A lower bound from overlapping impurity models for cycl[3.3.3]azine in the Hubbard model

The molecule is C₁₂H₉N, with the SMILES C1=CC2=CC=CC3=CC=CC(=C1)N23. Its 13 heavy atoms, numbered in that order, have one π orbital each, and the 15 bonds are 1–2–…–12, 1–12, 3–13, 7–13 and 11–13. The Hamiltonian is H = −t Σ hᵢⱼ + Σ εᵢnᵢ + U Σ nᵢ↑nᵢ↓, where hᵢⱼ = Σσ (c†ᵢσ cⱼσ + h.c.) hops along a bond. Here t = 1 and U = 2, so energies are in units of t. The site energy εᵢ is −2.5 on nitrogen 13, and 0 elsewhere.

We bound E₀, the lowest energy of this finite lattice model with 14 π electrons, by writing H as small impurity models plus free electrons.

Bounds are rounded outwards (lower ones down, upper ones up). Gaps and their percentages come from the printed numbers.

The Hückel levels are −3.544, −1.732 (twice), −1.626, −1 (twice), 0, 0.474, 1 (twice), 1.732 (twice) and 2.196, so 14 free electrons close a shell below a gap of 0.474. The best determinant found gives −13.502 and a matrix-product state of bond dimension 320 gives E₀ ≤ −14.256. The difference, 0.754, serves as the correlation energy.

Let P be the spin-summed density matrix of free electrons at a temperature τ, with the two-electron atom 13 raised by U/2. For τ = 0.1, the best of seven tried for single atoms, the chemical potential is 0.31 and the occupations, each rounded from its full value, are over 1.99 (×6), 1.91, 0.08 and under 0.01 (×5). In P, atom i is tied to just one other orbital, its bath fᵢ ∝ Σ Pᵢⱼcⱼ over j ≠ i. Since 2n↑n↓ = (n − 1)² + (n − 1), we take from H, for each atom, the two-orbital piece (nᵢ − 1)² − vΣσ(c†ᵢσfᵢσ + h.c.) + a(nᵢ − 1) + b(Σσ f†ᵢσfᵢσ − 1), with fᵢ normalized. What remains has no interaction, and the lowest energies of all the parts add up to a lower bound, although the fᵢ overlap. A piece's lowest energy is taken over all electron numbers. Below, fᵢ is row i of 100P, rounded and without its smallest entries, for the first of the equivalent atoms; v, a and b are tuned; and the slack is the piece's mean in the symmetry-averaged trial state less its bound.

atoms | fᵢ ∝ | v | a | b | energy ≥ | slack
1, 5, 9 | 66c₂ + 66c₁₂ − 19c₁₃ − 13c₄ − 13c₁₀ + 8c₆ + 8c₈ + 7c₃ + 7c₇ + 7c₁₁ − 5c₅ − 5c₉ | 0.56 | −0.5 | −0.47 | −0.7267 | 0.037
2, 4, 6, 8, 10, 12 | 66c₁ + 56c₃ − 22c₁₁ + 16c₆ + 16c₁₀ − 15c₄ − 15c₁₂ − 14c₈ − 13c₅ + 8c₉ − 4c₁₃ | 0.34 | 0.09 | 0.26 | −0.3517 | 0.073
3, 7, 11 | 56c₂ + 56c₄ + 45c₁₃ − 22c₆ − 22c₁₂ − 10c₇ − 10c₁₁ + 7c₁ + 7c₅ + 7c₉ | 0.56 | −0.46 | −0.48 | −0.7275 | 0.053
13 | 45c₃ + 45c₇ + 45c₁₁ − 19c₁ − 19c₅ − 19c₉ − 4c₂ − 4c₄ − 4c₆ − 4c₈ − 4c₁₀ − 4c₁₂ | 0.7 | −2.12 | −0.31 | −1.5497 | 0.025

The 13 pieces add up to at least −8.0225. H's one-body matrix less theirs has eigenvalues e = −1.1336, −0.4612 (twice), 0.1174, 0.2835, 0.2890 (twice), 0.2918 (twice), 0.3557, 1.0210 (twice) and 1.6559, and the remainder is Σ e(n − 1) over those orbitals, plus Σεᵢ + (U/2)(14 − 13) = −1.5. With 14 electrons Σ e(n − 1) is at least −5.715, so E₀ ≥ −1.5 − 5.715 − 8.0225 = −15.2375. The 13 pieces' slacks add up to 0.733, which is 75% of the 0.9815 between this and the upper bound. The pieces take so much hopping that the gap at the Fermi level shrinks from 0.474 to almost nothing in the remainder.

With P unrounded, τ sets how far the baths reach. A piece can also be a bond with its baths (orthogonalized to it and each other), any one-body terms and tuned shares of U. Each bound is found and verified in about 0.1 s for atoms and 0.3 s for bonds, and gaps are shares of the correlation energy.

τ | neighbours' share of Σ Pᵢⱼ², i ≠ j | E₀ ≥ from 13 atoms | gap | E₀ ≥ from 15 bonds | gap
0.1 | 84% | −15.194 | 124% | −14.800 | 72%
0.2 | 88% | −15.279 | 136% | −14.835 | 77%
0.3 | 91% | −15.358 | 146% | −14.864 | 81%
0.5 | 95% | −15.452 | 159% | −14.879 | 83%
0.7 | 97% | −15.505 | 166% | −14.898 | 85%
1 | 99% | −15.610 | 180% | −14.942 | 91%
2 | 99.8% | −15.807 | 206% | −15.033 | 103%

At τ = 0.1, the 21 connected triples with their baths (up to six orbitals, 20 s) give E₀ ≥ −14.443, a gap of 25%. Without baths, the bounds and gaps are −19.134 (647%) for atoms, −17.868 (479%) for bonds, −16.104 (245%) for triples and −15.294 (138%) for connected sets of four. At best, −14.443 ≤ E₀ ≤ −14.256.